Bounds on the charge dispersion of a superconducting island with Josephson energy −12 cos φ − 0.8 cos 2φ + 5 cos 4φ

A superconducting island has H = 4(n − g)² + V in units of its charging energy e²/2C, with V = −12 cos φ − 0.8 cos 2φ + 5 cos 4φ. The phase φ has period 2π, and n = −i d/dφ counts Cooper pairs, with no cut-off. The offset charge is g. Bound the charge dispersion, Δ, which is the ground energy at g = ½ minus that at g = 0.

Bounds, including derived ones, are rounded outwards (lower ones down, upper ones up). The relative width of Δ's interval comes from the printed numbers.

Gauging g away makes ψ periodic at g = 0 and antiperiodic at g = ½. Let E₀ be the lowest periodic level, and E₊ and E₋ the lowest even and odd antiperiodic ones, so that Δ = min(E₊, E₋) − E₀. In z = cos φ, V = 40z⁴ − 41.6z² − 12z + 5.8. Each of these states has the sign of a known function G, so μₜ = ∫zᵗ Gψ dφ are moments of a positive measure (Handy and Bessis). Write (H − E)Gh = GR, with primes for d/dz. Then ∫GRψ = 0 for h = zᵗ is their recursion, and their Hankel minors are nonnegative.
For E₀, with G = 1 and μ₀ = 1:
  R = (4z² − 4)h″ + 4zh′ + (40z⁴ − 41.6z² − 12z + 5.8 − E)h
  40μₜ₊₄ − 41.6μₜ₊₂ − 12μₜ₊₁ + [0.2(20t² + 29) − E]μₜ − 4t(t − 1)μₜ₋₂ = 0
  μ₄ = −0.145 + 0.025E + 0.3μ₁ + 1.04μ₂
  μ₅ = −0.245μ₁ + 0.025Eμ₁ + 0.3μ₂ + 1.04μ₃
  μ₆ = (246 + 130E + 1560μ₁ + 2683μ₂ + 125Eμ₂ + 1500μ₃)/5000
  μ₂μ₄ − μ₃² = −0.145μ₂ + 0.025Eμ₂ + 0.3μ₁μ₂ + 1.04μ₂² − μ₃² ≥ 0
For E₊, with G = cos(φ/2) and μ₀ = 1:
  R = (4z² − 4)h″ + (8z − 4)h′ + (40z⁴ − 41.6z² − 12z + 6.8 − E)h
  40μₜ₊₄ − 41.6μₜ₊₂ − 12μₜ₊₁ + [0.4(10t² + 10t + 17) − E]μₜ − 4tμₜ₋₁ − 4t(t − 1)μₜ₋₂ = 0
  μ₄ = −0.17 + 0.025E + 0.3μ₁ + 1.04μ₂
  μ₅ = 0.1 − 0.37μ₁ + 0.025Eμ₁ + 0.3μ₂ + 1.04μ₃
  μ₆ = (116 + 130E + 2560μ₁ + 1558μ₂ + 125Eμ₂ + 1500μ₃)/5000
  μ₂μ₄ − μ₃² = −0.17μ₂ + 0.025Eμ₂ + 0.3μ₁μ₂ + 1.04μ₂² − μ₃² ≥ 0
For E₋, with G = sin(φ/2) and μ₀ = 1:
  R = (4z² − 4)h″ + (8z + 4)h′ + (40z⁴ − 41.6z² − 12z + 6.8 − E)h
  40μₜ₊₄ − 41.6μₜ₊₂ − 12μₜ₊₁ + [0.4(10t² + 10t + 17) − E]μₜ + 4tμₜ₋₁ − 4t(t − 1)μₜ₋₂ = 0
  μ₄ = −0.17 + 0.025E + 0.3μ₁ + 1.04μ₂
  μ₅ = −0.1 − 0.37μ₁ + 0.025Eμ₁ + 0.3μ₂ + 1.04μ₃
  μ₆ = (116 + 130E + 560μ₁ + 1558μ₂ + 125Eμ₂ + 1500μ₃)/5000
  μ₂μ₄ − μ₃² = −0.17μ₂ + 0.025Eμ₂ + 0.3μ₁μ₂ + 1.04μ₂² − μ₃² ≥ 0

An h with R > 0 contradicts this, and so excludes E. For G = 1 and E = −7.5,
  h = z⁶ + 10z⁵ + 5z⁴ − 10.4z³ − 14.6z² − 17z − 7.8
  h′ = 6z⁵ + 50z⁴ + 20z³ − 31.2z² − 29.2z − 17
  h″ = 30z⁴ + 200z³ + 60z² − 62.4z − 29.2
  R = 40z¹⁰ + 400z⁹ + 158.4z⁸ − 844z⁷ − 754.7z⁶ + 825.64z⁵ + 686.66z⁴ − 430.32z³ − 139.3z² + 49.1z + 13.06
R is positive for −1 < z < 1, with minimum 0.097 at z ≈ 0.942. Here h changes sign at z ≈ −0.681. Kept only where h < 0, so that hR < 0, the test function is a trial state of energy below E, so E₀ < −7.5.
For G = cos(φ/2) and E = −8.7,
  h = −z⁴ + 1.6z² + 0.3z + 1
  h′ = −4z³ + 3.2z + 0.3
  h″ = −12z² + 3.2
  R = −40z⁸ + 105.6z⁶ + 24z⁵ − 122.06z⁴ − 15.68z³ + 66z² − 17.75z + 1.5
R is positive for −1 < z < 1, with minimum 0.21 at z ≈ 0.156. As h > 0 too, the local energy E + R/h exceeds E, and E₊ > −8.7 (Barta).
The table has the best bounds found as more moments are used, each with an exactly checked h. Diagonalization guides the search for E.

moments up to | E₀ | E₊ | E₋ | Δ | seconds
z⁴ | [−14.1, 16.3] | [−13.1, 17.3] | [−13.2, 17.3] | ≤ 31.4 | 0.1
z⁶ | [−11.9, −3.4] | [−12.0, −3.4] | [−3.6, 7.2] | ≤ 8.5 | 0.1
z⁸ | [−9.0, −5.6] | [−8.4, −6.9] | [−1.5, 4.5] | ≤ 2.1 | 0.1
z¹⁰ | [−7.86, −7.57] | [−7.85, −7.57] | [0.23, 0.66] | ≤ 0.29 | 0.1
z¹² | [−7.752, −7.682] | [−7.726, −7.697] | [0.38, 0.490] | ≤ 0.055 | 0.2
z¹⁶ | [−7.71728, −7.71676] | [−7.71266, −7.71246] | [0.44538, 0.44605] | [0.00410, 0.00482] | 0.3
z²⁰ | [−7.7170253, −7.7170233] | [−7.71255289, −7.71255223] | [0.4456795, 0.4456818] | [0.00447041, 0.00447307] | 0.4

The last interval for Δ has a width of 5.9×10⁻⁴ times its midpoint. At g = ½ the ground state is even about φ = 0 in this gauge, and the first excitation energy lies in [8.15823173, 8.15823469].

The same method gives Δ as the capacitance is scaled, with V and the unit of energy kept.

factor | Δ
0.5 | [0.091430, 0.091476]
1 | [0.00447041, 0.00447307]
2 | [0.000071724, 0.000071787]
3 | [0.0000033058, 0.0000033069]